A one-dimensional cluster ABCD with contact forces

The real line holds one particle A of mass 1, one particle B of mass 3, one particle C of mass 1 and one particle D of mass 1. H = Σpᵢ²/2mᵢ + Σgᵢⱼδ(xᵢ − xⱼ) over six pairs (ħ = 1), where g(AB) = 0, g(AC) = −3, g(AD) = 0, g(BC) = −2, g(BD) = −2 and g(CD) = −1. Is ABCD stable, and where is the bottom E of its spectrum?

Decimal bounds, including those on the margin of stability, are rounded outwards (lower ones down, upper ones up). Percentages come from the printed bounds.

A pair of reduced mass μ has the cusp exp(−κ|x|), with κ = −μg: κ(AB) = 0 × 3/4 = 0, κ(AC) = 3 × 1/2 = 3/2, κ(AD) = 0 × 1/2 = 0, κ(BC) = 2 × 3/4 = 3/2, κ(BD) = 2 × 3/4 = 3/2 and κ(CD) = 1 × 1/2 = 1/2. So AC is bound at −½ × 3/2 × 3 = −9/4, BC is bound at −½ × 3/2 × 2 = −3/2, BD is bound at −½ × 3/2 × 2 = −3/2 and CD is bound at −½ × 1/2 × 1 = −1/4.

Hall–Post: the internal kinetic energy is the sum of the pairs' relative ones with weights (mᵢ + mⱼ)/6, and each weight divides that pair's energy. That gives E ≥ −(9/4)/(1/3) − (3/2)/(2/3) − (3/2)/(2/3) − (1/4)/(1/3) = −12.

Barta: E is at least the least Hψ/ψ of any positive ψ. The product ψ of the six cusps cancels every δ, and decays in each gap at the rate a = Σκ of the pairs spanning it. With vᵢ = −∂ᵢ ln ψ/mᵢ, the twelve orderings up to reflection have
ordering | a | v | Hψ/ψ = −Σ½mv² | probability
ABCD | 3/2, 9/2, 2 | −3/2, −1, 5/2, 2 | −31/4 | 2/21
ABDC | 3/2, 9/2, 7/2 | −3/2, −1, 1, 7/2 | −37/4 | 8/147
ACBD | 3/2, 2, 2 | −3/2, −1/2, 0, 2 | −13/4 | 3/14
ACDB | 3/2, 2, 3 | −3/2, −1/2, −1, 1 | −13/4 | 1/7
ADBC | 3/2, 7/2, 7/2 | −3/2, −2, 0, 7/2 | −37/4 | 24/343
ADCB | 3/2, 7/2, 3 | −3/2, −2, 1/2, 1 | −19/4 | 4/49
BACD | 3, 9/2, 2 | −1, −3/2, 5/2, 2 | −31/4 | 1/21
BADC | 3, 9/2, 7/2 | −1, −3/2, 1, 7/2 | −37/4 | 4/147
BCAD | 3, 7/2, 2 | −1, −1/2, 3/2, 2 | −19/4 | 3/49
BDAC | 3, 2, 7/2 | −1, 1, −3/2, 7/2 | −37/4 | 3/49
CABD | 7/2, 2, 2 | −7/2, 3/2, 0, 2 | −37/4 | 9/98
CBAD | 7/2, 7/2, 2 | −7/2, 0, 3/2, 2 | −37/4 | 18/343
The least value, in ABDC, ADBC, BADC, BDAC, CABD and CBAD, proves E ≥ −37/4 = −9.2500. The probabilities go as 1/Πa, and averaging gives E ≤ −25/4 = −6.2500.

The v need not be a gradient. Squaring ∂ᵢ + mᵢvᵢ proves E ≥ −max Σ½mv² whenever the separation speeds of two neighbours, before and after their exchange, add up to at least −2g: 0 for AB, 6 for AC, 0 for AD, 4 for BC, 4 for BD and 2 for CD. The optimum rounds to this, with v reversed and negated in mirror images.
ordering | v | Σ½mv²
ABCD | −1.48, −0.9, 2.05, 2.16 | 6.74425
ABDC | −1.26, −0.9, 1.02, 2.91 | 6.76305
ACBD | −2.66, −0.72, 0.33, 2.36 | 6.74515
ACDB | −2.74, −0.58, −0.64, 1.33 | 6.78015
ADBC | −1.37, −1.92, 0.16, 2.8 | 6.74005
ADCB | −1.93, −2.08, −0.02, 1.34 | 6.71925
BACD | −0.9, −1.48, 2.21, 1.99 | 6.7323
BADC | −0.86, −1.22, 0.8, 3.02 | 6.7338
BCAD | −1.27, −0.32, 1.99, 2.14 | 6.7404
BDAC | −1.01, 1.07, −0.95, 2.89 | 6.7299
CABD | −2.94, 1.12, −0.03, 1.89 | 6.7364
CBAD | −3.02, 0.03, 1.18, 1.73 | 6.7542
In ACBD, for instance, AC has 1.94 + 4.06 = 6 with CABD, CB has 1.05 + 2.95 = 4 with ABCD and BD has 2.03 + 1.97 = 4 with ACDB. Hence E ≥ −6.78015.

For an upper bound, let the rate in a gap depend freely on the two groups that it separates: a = 1.9 for A–BCD, 3.3 for B–ACD, 3.2 for C–ABD, 2.1 for D–ABC, 4.4 for AB–CD, 2.5 for AC–BD and 3.7 for AD–BC.
ordering | probability | v | Σ½mv² | contacts Σga
ABCD | 0.0987 | −1.9, −5/6, 2.3, 2.1 | 7.697 | −8.8 − 2.1 = −10.9
ABDC | 0.0648 | −1.9, −5/6, 1.2, 3.2 | 8.687 | −8.8 − 3.2 = −12
ACBD | 0.1738 | −1.9, −0.6, 2/15, 2.1 | 4.217 | −5.7 − 5 − 4.2 = −14.9
ACDB | 0.1106 | −1.9, −0.6, −0.8, 1.1 | 4.120 | −5.7 − 2.5 − 6.6 = −14.8
ADBC | 0.0771 | −1.9, −1.8, 1/6, 3.2 | 8.587 | −7.4 − 6.4 = −13.8
ADCB | 0.0747 | −1.9, −1.8, 0.4, 1.1 | 5.320 | −3.7 − 6.6 = −10.3
BACD | 0.0568 | −1.1, −1.1, 2.3, 2.1 | 7.270 | −13.2 − 2.1 = −15.3
BADC | 0.0373 | −1.1, −1.1, 1.2, 3.2 | 8.260 | −3.2
BCAD | 0.0676 | −1.1, −0.4, 1.6, 2.1 | 5.380 | −6.6 − 11.1 = −17.7
BDAC | 0.0657 | −1.1, 0.8, −0.7, 3.2 | 7.500 | −6.6 − 9.6 = −16.2
CABD | 0.1032 | −3.2, 0.7, 2/15, 2.1 | 7.597 | −9.6 − 4.2 = −13.8
CBAD | 0.0697 | −3.2, −1/6, 1.6, 2.1 | 8.647 | −6.4
The unrounded entries give E ≤ −6.4977, and sums of 3, 8 and 24 such functions give −6.5380, −6.5744 and −6.5854 (1.2 s).

Against E ≤ −6.5854, relative gaps are 82% for Hall–Post, 40% for Barta and 2.4% for the unrounded v, whose bound is −6.7441 (30 ms). Uncertified, the optimum's multipliers (and the trial state) give probability 0.135 (0.159) to ACBD, 0.122 (0.107) to CABD and 0.108 (0.102) to ABCD, the trial state's three likeliest orderings, while ⟨δ⟩ is 0.97 (1.10) for AB, 1.66 (1.61) for AC, 0.82 (0.89) for AD, 1.91 (1.83) for BC, 1.73 (1.74) for BD and 1.24 (1.21) for CD.

The same bound on the fragments gives thresholds of at least −4.1741 for D + ABC, −4 for A + BCD, −15/4 for AC + BD, at least −2.5705 for B + ACD, at least −1.5001 for C + ABD, −3/2 for AD + BC and −1/4 for AB + CD. So ABCD is stable, by at least 2.4113, or about 37% of |E|.